Ground-state positivity for the transverse-field Ising model on an open chain of four sites

Each site has a spin ½ with Pauli matrices X, Y, Z, and a string is a product of these. Without a trial state, bound ⟨O⟩ from below in every ground state, for
  (a) H = −4Z₁Z₂ − 2Z₂Z₃ − 4Z₃Z₄ − 3X₁ − 2X₂ − 2X₃ − 3X₄
    O = X₄
  (b) H = −Z₁Z₂ − Z₂Z₃ − Z₃Z₄ − X₁ − X₂ − X₃ − X₄
    O = Z₁Z₂
  (c) H = −2Z₁Z₂ − Z₂Z₃ − 2Z₃Z₄ − X₁ − X₂ − X₃ − X₄
    O = X₄

Lower bounds are rounded down. Percentages come from the rounded numbers as printed.

(a) No operator A can lower a ground state's energy E₀, so ⟨A†[H, A]⟩ = ⟨A†(H − E₀)A⟩ ≥ 0. Write Re for the Hermitian part. A commutator with H has mean 0 in any eigenstate. Take
  A₁ = 4Y₄ + 8iZ₄ + iZ₃X₄
    [H, A₁] = 32iZ₃X₄ − 40Y₄ − 4Y₃X₄ − 24iZ₄
    Re(A₁†[H, A₁]) = −320 + 88Z₃Z₄ + 4X₃ + 416X₄ − 32Y₃Y₄
  i[H, Z₃Y₄]/2 = −4X₄ − 2Y₃Y₄ + 3Z₃Z₄, whose mean is 0
Let W = Re(A₁†[H, A₁]) − 16(i[H, Z₃Y₄]/2), and compare it with O term by term:
operator | coefficient in W | in 480·O
X₄ | 416 − 16·(−4) = 480 | 480
Z₃Z₄ | 88 − 16·3 = 40 | 0
X₃ | 4 | 0
Y₃Y₄ | −32 − 16·(−2) = 0 | 0
1 | −320 | 0
So 480·O = W + 320 − 40Z₃Z₄ − 4X₃. As ⟨W⟩ ≥ 0 and no string's mean exceeds 1 in size, ⟨O⟩ ≥ (320 − 40 − 4)/480 = 0.575.

Numerically (uncertified) the mean is 0.737, of which the bound proves 78%.

(b) Squares have nonnegative means in any state. Take
  A₁ = 2X₁ + iY₁Z₂
    [H, A₁] = −4iY₁Z₂ − 2X₁ + 2Z₁Z₂ − 2Y₁Y₂
    Re(A₁†[H, A₁]) = −8 + 10Z₁Z₂ + 2X₁ + 2X₂
  A₂ = Y₂Z₃ − 2iX₁X₂
    [H, A₂] = 2iZ₁X₂Z₃ + 2iX₂ − 4X₁Y₂Z₃ − 2iZ₂Z₃ + 2iY₂Y₃
    Re(A₂†[H, A₂]) = 2Z₁Z₂ + 10Z₂Z₃ − 8X₁ + 2X₂ + 2X₃
  A₃ = 5Z₁Z₂ − 3X₁ − 2Z₁Z₃ − 6iZ₁Y₂
    A₃†A₃ = 74 − 20Z₂Z₃ − 60X₂ + 36Y₁Y₂
  i[H, Y₁Z₂]/2 = −X₁ + Z₁Z₂ − Y₁Y₂, whose mean is 0
Let W = 28Re(A₁†[H, A₁]) + 2Re(A₂†[H, A₂]) + A₃†A₃ + 36(i[H, Y₁Z₂]/2):
operator | in W | in 320·O
Z₁Z₂ | 28·10 + 2·2 + 36 = 320 | 320
X₁ | 28·2 + 2·(−8) + 36·(−1) = 4 | 0
X₂ | 28·2 + 2·2 − 60 = 0 | 0
Z₂Z₃ | 2·10 − 20 = 0 | 0
X₃ | 2·2 = 4 | 0
Y₁Y₂ | 36 + 36·(−1) = 0 | 0
1 | 28·(−8) + 74 = −150 | 0
So 320·O = W + 150 − 4X₁ − 4X₃. Thus ⟨O⟩ ≥ (150 − 4 − 4)/320 = 71/160 ≥ 0.4437.

Numerically the mean is 0.495, of which the bound proves 90%.

(c) Take
  A₁ = 3Y₄ + 9iZ₄ + iZ₃X₄
    [H, A₁] = 12iZ₃X₄ − 14Y₄ − 2Y₃X₄ − 6iZ₄
    Re(A₁†[H, A₁]) = −84 + 22Z₃Z₄ + 2X₃ + 144X₄ − 18Y₃Y₄
  i[H, Z₃Y₄]/2 = −2X₄ − Y₃Y₄ + Z₃Z₄, whose mean is 0
Let W = Re(A₁†[H, A₁]) − 18(i[H, Z₃Y₄]/2):
operator | in W | in 180·O
X₄ | 144 − 18·(−2) = 180 | 180
Z₃Z₄ | 22 − 18 = 4 | 0
X₃ | 2 | 0
Y₃Y₄ | −18 − 18·(−1) = 0 | 0
1 | −84 | 0
So 180·O = W + 84 − 4Z₃Z₄ − 2X₃. Thus ⟨O⟩ ≥ (84 − 4 − 2)/180 = 13/30 ≥ 0.4333.

Numerically the mean is 0.618, of which the bound proves 70%.